Gap of an XYZ ferromagnet at its factorizing field on the anisotropic honeycomb lattice

Spins ½ sit on the anisotropic honeycomb lattice (each site has 2 zigzag bonds and 1 vertical bond). H sums a term h over the bonds: P + (3/2)Q on zigzag bonds and P + Q on vertical bonds, where P projects on |↑↑⟩ − 3|↓↓⟩ and Q on the singlet. Bound the least nonzero level Δ in the limit of large tori.

All bounds are rounded outwards (lower ones down, upper ones up). The percentage width comes from the printed bounds.

In Pauli matrices, h = 5/8 − (21/40)XX′ − (9/40)YY′ − (1/8)ZZ′ − (1/5)(Z + Z′) on zigzag bonds and h = 1/2 − (2/5)XX′ − (1/10)YY′ − (1/5)(Z + Z′) on vertical bonds. The two uniform products of |↑⟩ ± (√3/3)|↓⟩ have zero energy, and overlap by 1/2 per site.

Upper bounds. Call one ground state's spin 0 and the orthogonal spin 1. Then h on zigzag bonds gives 01 the energy 21/20 and 11 the energy 2/5, with amplitude −9/20 for 01 ↔ 10 and −√3/5 for 01 ↔ 11; h on vertical bonds gives 01 the energy 4/5 and 11 the energy 2/5, with amplitude −1/5 for 01 ↔ 10 and −√3/5 for 01 ↔ 11. Waves of a few flips become orthogonal to both ground states on large tori. One flip spread evenly over all sites costs 2 × 3/5 + 1 × 3/5 = 9/5. The normalized uniform waves of one flip, two on zigzag bonds and two on vertical bonds have the matrix [[9/5,−2√3/5,−√6/5], [−2√3/5,41/10,0], [−√6/5,0,23/5]], whose lowest level gives Δ ≤ 1.54. Bloch waves of all configurations within 1, 2, 3, 4 moves of one flip (5, 17, 66, 263 per cell, 0.09 s) give 1.54, 1.48, 1.46, 1.45, and 81.3% of the best one's weight is on single flips. Allowing up to 5 moves gains nothing in the first 3 digits.

Lower bounds come from H² ≥ γH. In H², products of disjoint bonds are ≥ 0, and adjacent ones obey {h,h′} ≥ −c(h + h′), with c set by the worse parity sector of three spins:
vertical then zigzag, on ↓↑↑, ↑↓↑, ↑↑↓, ↓↓↓: h + h′ = [[12,−10,0,−6], [−10,25,−15,0], [0,−15,17,−6], [−6,0,−6,36]]/20, {h,h′} = [[20,−85,93,−84], [−85,150,−90,75], [93,−90,30,−99], [−84,75,−99,324]]/200, c = 0.4801 ≤ 0.481
zigzag then zigzag, on ↓↑↑, ↑↓↑, ↑↑↓, ↓↓↓: h + h′ = [[17,−15,0,−6], [−15,30,−15,0], [0,−15,17,−6], [−6,0,−6,36]]/20, {h,h′} = [[60,−255,261,−198], [−255,450,−255,180], [261,−255,60,−198], [−198,180,−198,648]]/400, c = 201/340
Also h ≤ h² ≤ (3/2)h on zigzag bonds and h² = h on vertical bonds. So the weakest bonds, the zigzag ones, are left with γ = 1 − 2 × 201/340 − 2 × 0.481 ≈ −1.1, which proves nothing.

Knabe's argument squares the star of bonds at each site, which counts each adjacent pair once and each h² twice. The star of 3 has gap ≥ 0.594. Then the weakest bonds, the zigzag ones, are left with γ = 0.594 + 0.594 − 3/2 ≈ −0.31, which proves nothing.
The hexagons of bonds have gap ≥ 0.671. Square each instead, correct the count of h², and pay c for the adjacent pairs left over. Then the weakest bonds, the zigzag ones, are left with γ = 2 × 0.671 − 3/2 ≈ −0.16, which proves nothing.

A semidefinite program instead splits H² − γH, sharing out its nearby products and each P and Q among clusters so that every cluster's operator is ≥ 0:
clusters added | shapes so far | unknown weights | Δ ≥ | seconds
three connected sites | 2 | 6 | fails (≈ −0.78) | 0.01
a site with its neighbours and all their mutual bonds | 3 | 12 | 0.117 | 0.04
loops of 6 sites | 4 | 22 | 0.445 | 0.08
all connected sets of 4 | 9 | 55 | 0.445 | 0.08
all connected sets of 5 | 19 | 183 | 0.509 | 0.3
Without the products of disjoint bonds, the last row would give 0.133.

So 0.509 ≤ Δ ≤ 1.45, a width of 65% of the upper bound.